A sum of squares for a compass model in a field on a star with three arms

Each site has a spin ½ with Pauli matrices X, Y, Z, and a string is a product of these. Enclose the lowest eigenvalue E₀ of
  (a) H = −3Z₁Z₂ − 3X₁X₃ − 3Y₁Y₄ − Y₁ − Y₂ − Y₃ − Y₄
  (b) H = 2Y₁Y₂ + 2Z₁Z₃ + 2X₁X₄ − X₁ − 2X₂ − 2X₃ − 2X₄

Bounds are rounded outwards (lower ones down, upper ones up). Unless stated otherwise, percentages come from the rounded numbers as printed.

(a) Giving each term its own lowest eigenvalue, E₀ ≥ −13. The aim is to write the energy as a constant plus squares A†A, whose means cannot be negative. In A†A, two strings with real coefficients leave a cross term only if they commute, and a relative factor i reverses that. Take
  A₁ = 2 − 2Y₃ − iX₁Z₃
    A₁†A₁ = 9 − 8Y₃ − 4X₁X₃
  A₂ = 2 − 2Y₂ + iZ₁X₂
    A₂†A₂ = 9 − 8Y₂ − 4Z₁Z₂
  A₃ = 10Z₁ − 5Z₂ + 2iX₁ − 5iY₁X₃ + 6iX₁Y₄
    A₃†A₃ = 190 − 100Z₁Z₂ − 40Y₁ − 100X₁X₃ − 120Y₁Y₄ + 24Y₄
Let W = 5A₁†A₁ + 5A₂†A₂ + A₃†A₃, and compare it with the energy term by term:
operator | coefficient in W | in 40H
Z₁Z₂ | 5·(−4) − 100 = −120 | −120
X₁X₃ | 5·(−4) − 100 = −120 | −120
Y₁Y₄ | −120 | −120
Y₁ | −40 | −40
Y₂ | 5·(−8) = −40 | −40
Y₃ | 5·(−8) = −40 | −40
Y₄ | 24 | −40
1 | 5·9 + 5·9 + 190 = 280 | 0
So 40H = W − 280 − 64Y₄. As ⟨W⟩ ≥ 0 and no string's mean exceeds 1 in size, E₀ ≥ (−280 − 64)/40 = −43/5 = −8.6.

For an upper bound, take these blocks side by side (unnormalized, with Z = 1 on ↑):
  −2i|↑↑↑⟩ + 3|↑↑↓⟩ + |↑↓↑⟩ + 2i|↑↓↓⟩ + 2|↓↑↑⟩ + i|↓↑↓⟩ + 3i|↓↓↑⟩ − 2|↓↓↓⟩ on sites 1, 2 and 3, with ⟨Y₁⟩ = 7/9, ⟨Y₂⟩ = ⟨Y₃⟩ = 8/9, ⟨X₁X₃⟩ = ⟨Z₁Z₂⟩ = 4/9
  |↑⟩ + i|↓⟩ on site 4, with ⟨Y₄⟩ = 1
A term's mean is the product of its parts' means in the blocks. This gives ⟨H⟩ = −3·(4/9) − 3·(4/9) − 3·(7/9) − 7/9 − 8/9 − 8/9 − 1 = −77/9 ≤ −8.5555.

Hence −8.6 ≤ E₀ ≤ −8.5555, a gap of 0.52% of the trial energy's depth below the spectrum's mean (at 0). Numerically (uncertified) E₀ ≈ −8.5574, so the lower bound has 96% of the slack. Of the unrounded lower bound's slack in the ground state, in shares rounded to add up, the squares in turn hold 35%, 35%, 30%, and the leftover terms 0%.

(b) Term by term, E₀ ≥ −13. Take
  A₁ = 4 + 6Y₁Y₂ + X₁X₄ + 5iY₁Z₂ + iZ₁Y₃
    A₁†A₁ = 79 + 48Y₁Y₂ + 8X₁X₄ − 60X₂ − 12X₁Y₂Y₃ − 10Z₁Z₂X₄ + 2Y₁Y₃X₄
  A₂ = 5 + 4Z₁Z₃ − 4X₃ − iX₁Y₂Z₃ + iY₁Z₃X₄
    A₂†A₂ = 59 + 40Z₁Z₃ − 40X₃ + 8Y₁Y₂ + 8X₁X₄ + 8X₁Y₂Y₃ − 8Y₁Y₃X₄
  A₃ = 4 + 2X₁X₄ − 3X₄ − iY₁Z₂ + iZ₁Y₃
    A₃†A₃ = 31 + 16X₁X₄ − 24X₄ − 12X₁ + 4Z₁Z₂X₄ + 4Y₁Y₃X₄
Let W = 2A₁†A₁ + 3A₂†A₂ + 5A₃†A₃:
operator | in W | in 60H
Y₁Y₂ | 2·48 + 3·8 = 120 | 120
Z₁Z₃ | 3·40 = 120 | 120
X₁X₄ | 2·8 + 3·8 + 5·16 = 120 | 120
X₁ | 5·(−12) = −60 | −60
X₂ | 2·(−60) = −120 | −120
X₃ | 3·(−40) = −120 | −120
X₄ | 5·(−24) = −120 | −120
X₁Y₂Y₃ | 2·(−12) + 3·8 = 0 | 0
Z₁Z₂X₄ | 2·(−10) + 5·4 = 0 | 0
Y₁Y₃X₄ | 2·2 + 3·(−8) + 5·4 = 0 | 0
1 | 2·79 + 3·59 + 5·31 = 490 | 0
So 60H = W − 490. As ⟨W⟩ ≥ 0, E₀ ≥ −49/6 ≥ −8.1667.

For an upper bound, take these blocks side by side:
  |↑↑↑⟩ + 2|↑↑↓⟩ + 2|↑↓↑⟩ + 3|↑↓↓⟩ − 3|↓↑↑⟩ − 2|↓↑↓⟩ − 2|↓↓↑⟩ − |↓↓↓⟩ on sites 1, 2 and 3, with ⟨X₁⟩ = −7/9, ⟨X₂⟩ = ⟨X₃⟩ = 8/9, ⟨Y₁Y₂⟩ = ⟨Z₁Z₃⟩ = −4/9
  |↑⟩ + |↓⟩ on site 4, with ⟨X₄⟩ = 1
This gives ⟨H⟩ = 2·(−4/9) + 2·(−4/9) + 2·(−7/9) + 7/9 − 2·(8/9) − 2·(8/9) − 2 = −73/9 ≤ −8.1111.

Hence −8.1667 ≤ E₀ ≤ −8.1111, a gap of 0.69% of the trial energy's depth below the spectrum's mean (at 0). Numerically E₀ ≈ −8.1231, so the lower bound has 78% of the slack. The squares hold 24%, 36%, 40%.